Contact forces on a line: energy bounds for ABCD with masses 4 : 1 : 3 : 3

Particles on a continuous line, at zero total momentum, have H = Σpᵢ²/2mᵢ − Σgᵢⱼ δ(xᵢ − xⱼ), with ħ = 1, masses m_A = 4, m_B = 1, m_C = 3 and m_D = 3, and couplings g_AB = 3, g_AC = 2, g_AD = 4, g_BC = −1, g_BD = 1 and g_CD = 3. Bound the bottom E of the spectrum of ABCD, and test its stability.

Bounds given as decimals are rounded outwards (lower ones down, upper ones up), and decimal values of ε down. Percentages come from the printed numbers.

Pairs. If the kinetic energy is shared out as Σaᵢⱼpᵢⱼ², with pᵢⱼ conjugate to xᵢ − xⱼ, each attractive pair contributes at least −g²/4a. With μ the reduced mass, the naive a = 1/(6μ) drops the pairs' overall motion, and Hall and Post's a = (mᵢ + mⱼ)/(2μΣm) does not. Their optimized version also mixes spectators' momenta into each pᵢⱼ (particles are numbered alphabetically). Percentages are gaps to the best upper bound, relative to its size.
The attractive pairs AB, AC, AD, BD and CD get a = (5/24, 7/72, 7/72, 2/9, 1/9) and E ≥ −54/5 − 72/7 − 288/7 − 9/8 − 81/4 ≥ −83.61 (141%), or a = (25/88, 49/264, 49/264, 8/33, 2/11) and E ≥ −198/25 − 264/49 − 1056/49 − 33/32 − 99/8 ≥ −48.27 (39%). With p₁₂ = (p₁ − p₂)/2 + (150/349)p₃ + (152/349)p₄, p₁₃ = (p₁ − p₃)/2 + (15/79)p₂ + (11/79)p₄, p₁₄ = (p₁ − p₄)/2 + (2/19)p₂, p₂₄ = (p₂ − p₄)/2 − (146/361)p₁ − (150/361)p₃ and p₃₄ = (p₃ − p₄)/2 − (11/79)p₁ − (9/79)p₂, the shares can be a = (0.44746, 0.14151, 0.24214, 0.15401, 0.21385), rounded down, and E ≥ −40.76 (18%).

Orderings. Cut space into the orderings of the particles, and split each contact's g into shares y and y′ for the two orderings that meet there. In one ordering, give the particles numbers u that step up by y from left to right. Completing the squares |∂ᵢΨ + 2mᵢuᵢΨ|², with Σmu shifted to 0, absorbs those shares and leaves the energy ε = −2[Σmu² − (Σmu)²/Σm], so E ≥ min ε. One choice is y = g/2. Another is Barta's, 2mᵢuᵢ = −∂ᵢ ln ψ for ψ = exp(−Σκᵢⱼ|xᵢ − xⱼ|) with κ = μg, and then ε is ψ's local energy. Mirror images are counted together.
Here κ = 12/5 (AB), 24/7 (AC), 48/7 (AD), −3/4 (BC), 3/4 (BD) and 9/2 (CD).
ordering | ε for y = g/2 | 2mu from ψ | its ε
ABCD | −240/11 | −444/35, 12/5, −51/28, 339/28 | −47.98
ABDC | −474/11 | −444/35, 12/5, 87/28, 201/28 | −33.20
ACBD | −53/11 | −444/35, −9/28, 9/10, 339/28 | −44.97
ACDB | −312/11 | −444/35, −9/28, 297/28, 12/5 | −41.77
ADBC | −245/11 | −444/35, 45/28, 39/10, 201/28 | −36.75
ADCB | −510/11 | −444/35, 45/28, 243/28, 12/5 | −35.98
BACD | −366/11 | −12/5, −276/35, −51/28, 339/28 | −35.64
BADC | −672/11 | −12/5, −276/35, 87/28, 201/28 | −20.86
BCAD | −323/11 | −12/5, −243/28, −36/35, 339/28 | −40.00
BDAC | −37 | −12/5, −297/28, 204/35, 201/28 | −34.47
CABD | −339/11 | −201/28, −204/35, 9/10, 339/28 | −37.68
CBAD | −375/11 | −201/28, −39/10, −36/35, 339/28 | −40.76
Halving is limited by BADC, where u = (0, 3/2, 7/2, 5) and E ≥ −2[483/4 − (63/2)²/11] = −672/11 (76%). Barta's choice is limited by ABCD, and gives E ≥ −47.98 (38%).

Best shares. Maximizing min ε, with y + y′ ≥ g at each contact, is a convex problem, whose solution is rounded here. The last column compares its multipliers with the orderings' probabilities in the best one-term trial state, each rounded so that they add up to 1.
ordering | y | ε | probability
ABCD | 2.483, −1.397, 1.964 | −34.91 | 0.034 / 0.028
ABDC | 2.433, −0.446, 1.036 | −34.92 | 0.040 / 0.042
ACBD | 1.367, 0.397, 1.414 | −34.92 | 0.025 / 0.024
ACDB | 1.176, 1.856, −0.414 | −34.93 | 0.109 / 0.101
ADBC | 1.956, 1.446, −0.707 | −34.92 | 0.042 / 0.041
ADCB | 1.85, 1.144, −0.293 | −34.92 | 0.124 / 0.120
BACD | 0.517, 0.945, 1.983 | −34.93 | 0.119 / 0.120
BADC | 0.567, 1.773, 1.017 | −34.91 | 0.143 / 0.178
BCAD | −0.179, 1.055, 2.15 | −34.90 | 0.135 / 0.120
BDAC | −0.213, 2.227, 0.824 | −34.91 | 0.145 / 0.150
CABD | 0.633, 1.3, 1.213 | −34.92 | 0.037 / 0.035
CBAD | −0.821, 1.7, 2.044 | −34.90 | 0.047 / 0.041
So E ≥ −34.93, and with six decimals in y, E ≥ −34.91 (0.69%, 0.08 s).

Upper bounds. The state exp(−Σ c × gap between neighbours) is continuous if each rate c depends only on the two groups that the gap separates, and an ordering then has weight Π1/c, as does its mirror image.
Barta's ψ has c = 444/35 (A|BCD), 12/5 (B|ACD), 201/28 (C|ABD), 339/28 (D|ABC), 72/7 (AB|CD), 1821/140 (AC|BD) and 1551/140 (AD|BC), and the weighted mean of its unrounded ε gives E ≤ −34.14. Rates (12, 2.8, 8.1, 12, 11, 13, 11) give −34.47, and a sum of six such terms gives −34.67 (9.1 s).

Result. The same method bounds the fragments, whose energies are the break-up thresholds. For the whole cluster, −34.91 ≤ E ≤ −34.67. The thresholds obey E(ACD) ≥ −30.65, E(ABD) ≥ −19.72, E(BC) + E(AD) ≥ −13.72 and E(CD) + E(AB) ≥ −10.35, and the rest are no lower than the last, so ABCD is stable by at least 4.0.